The number of promoted electrons in maleimide from energy bounds alone

Maleimide, C₄H₃NO₂, is the planar ring NH–C(O)–CH–CH–C(O), numbered 1 to 5 in that order, with O6 on C2 and O7 on C5. The ring atoms lie on a circle in the yz plane, with z pointing from its centre to N1 and numbers increasing from +z towards +y, and outside bonds are radial. Its bonds, and their symmetric copies, are N1–C2 = 1.40, C2–C3 = 1.50, C3–C4 = 1.35, C2–O6 = 1.21, N–H = 1.01 and C–H = 1.09 Å. Ĥ is the Coulomb Hamiltonian of 8 π electrons (42 more are frozen) in 7 orbitals: π₁² π₂² π₃² π₄² of Hartree–Fock (RHF) in cc-pVDZ, and the 3 virtual π combinations closest to the STO-3G space. Its rounded integrals define a finite-basis problem, not the continuum one. Energies are in mEh, with totals counted from E(RHF) = −357.433 Eh. The Fock levels are π₁ −644 (30% on N1), π₂ −551 (31% each on O6 and O7), π₃ −433 (54% on N1), π₄ −422 (42% each on C3 and C4), π₅ 111 (21% each on C3 and C4), π₆ 313 (30% each on C2 and C5) and π₇ 340 (28% each on C3 and C4). Percentages are uncertified weights of orbitals on atoms and, below, of vectors in excitations i → a of the RHF determinant (only the largest are listed).

ψ is the lowest of 254 ¹A₁ states (in C₂v), and A is the number of promoted electrons, the total occupation of the orbitals that RHF leaves empty. Operators are projected on these states. Enclose ⟨A⟩ in ψ from the concavity of the lowest energy of Ĥ + λA, using a sharp floor under the second level and these trial states, found anew at each λ in fixed orbitals: configuration interaction truncated by excitation rank. Bounds are rounded outwards. Widths are taken from the printed bounds; other table entries, intermediate steps and diagnostics use unrounded values.

As exceptions, the worked example's bounds on ⟨A⟩, its δ, each λ* and ratios quoted in the text come from the printed numbers. The Ritz bound U is rounded up, and Temple's L down.

The RHF value is 0. A's spectrum lies between A₋ = 0 and A₊ = 6. With ψ as a trial state, the lowest ¹A₁ level of Ĥ + λA obeys E₀(λ) ≤ E₀(0) + λ⟨A⟩. So ⟨A⟩ is enclosed by a Ritz bound U ≥ E₀(0) and Temple's L = E − σ²/(β − E) ≤ E₀(±λ), where E and σ are a trial state's mean energy and spread. β is the second level (at λ = 0, 33% π₂ → π₅) rounded down, and is proved by an untimed Cholesky factorization after lifting the lowest state. λ is in mEh.

CISDT (130 functions) has U = −71.7. At λ = 200, L = −49.94 − 54.786²/(576 + 49.94) ≈ −54.8, so ⟨A⟩ ≥ (−54.8 + 71.7)/200 ≈ 0.08. At λ = −100, L = −91.86 − 98.168²/(124 + 91.86) ≈ −136.6, so ⟨A⟩ ≤ (−71.7 + 136.6)/100 ≈ 0.65.
λ | E | σ | β | L | ⟨A⟩
−500 | −794.0 | 80.9 | −827 | none | –
−200 | −128.3 | 130 | −65 | −397.1 | ≤ 1.63
−100 | −91.9 | 98.2 | 124 | −136.6 | ≤ 0.65
−50 | −80.6 | 86.9 | 213 | −106.4 | ≤ 0.70
−20 | −75.1 | 81.3 | 264 | −94.6 | ≤ 1.15
0 | −71.8 | 77.9 | 297 | −88.3 | –
50 | −64.7 | 70.5 | 374 | −76.1 | ≥ −0.09
100 | −58.9 | 64.4 | 446 | −67.2 | ≥ 0.04
200 | −49.9 | 54.8 | 576 | −54.8 | ≥ 0.08
500 | −34.3 | 37.8 | 918 | −35.8 | ≥ 0.07
1000 | −22.5 | 24.9 | 1443 | −23.0 | ≥ 0.04

Summed over excited states, the uncertified curvature −E₀″(0) is χ = 2×0.128²/482 (34% π₃ → π₆) + 2×0.178²/660 (26% π₁ π₄ → π₅²) + 2×0.149²/668 (41% π₁ → π₆) + 2×0.218²/989 (14% π₁ π₂ → π₅ π₆) + … ≈ 0.000884. If the uncertainty δ = U − L(0) = 16.6 and χ stayed constant, ±λ would give a width of 2δ/λ + χλ, which is least, 0.34, at λ* = √(33.2/0.000884) ≈ 190. At the two best λ, though, E − L is 4.8 and 45. Of the actual 0.57, rounding aside, about 70% comes from the errors of L, 21% from curvature and the rest from the error of U. Upper bounds E cannot replace L: doing so at λ = ±20 would claim [0.150, 0.164], and miss the true 0.180.

For each trial space, trying round λ in a range set by λ*, the excitation gap and A's spread, and with the width in units of 0.180, the distance from RHF's 0 to the uncertified true 0.180:
trial | dimension | ms each | δ | λ* | best λ tried | lower | upper | width
RHF | 1 | <0.1 | 220 | 710 | 1000, −100 | A₋ | 5.4 | 30
CISD | 49 | 0.3 | 18 | 200 | 200, −100 | 0.08 | 0.67 | 3.3
CISDT | 130 | 0.8 | 17 | 190 | 200, −100 | 0.08 | 0.65 | 3.2
CISDTQ | 218 | 3 | 0.38 | 29 | ±20 | 0.155 | 0.214 | 0.33
CISDTQ5 | 247 | 3 | 0.30 | 26 | ±20 | 0.159 | 0.209 | 0.28

From CISDT to CISDTQ5, δ shrinks 57-fold and the width 11-fold. Every other configuration has A ≥ 1, so the RHF determinant has a weight of at least 0.791 in ψ. The largest changes of occupation from RHF are π₂ −0.048, π₄ −0.076, π₅ +0.092, π₆ +0.041 and π₇ +0.046 (uncertified).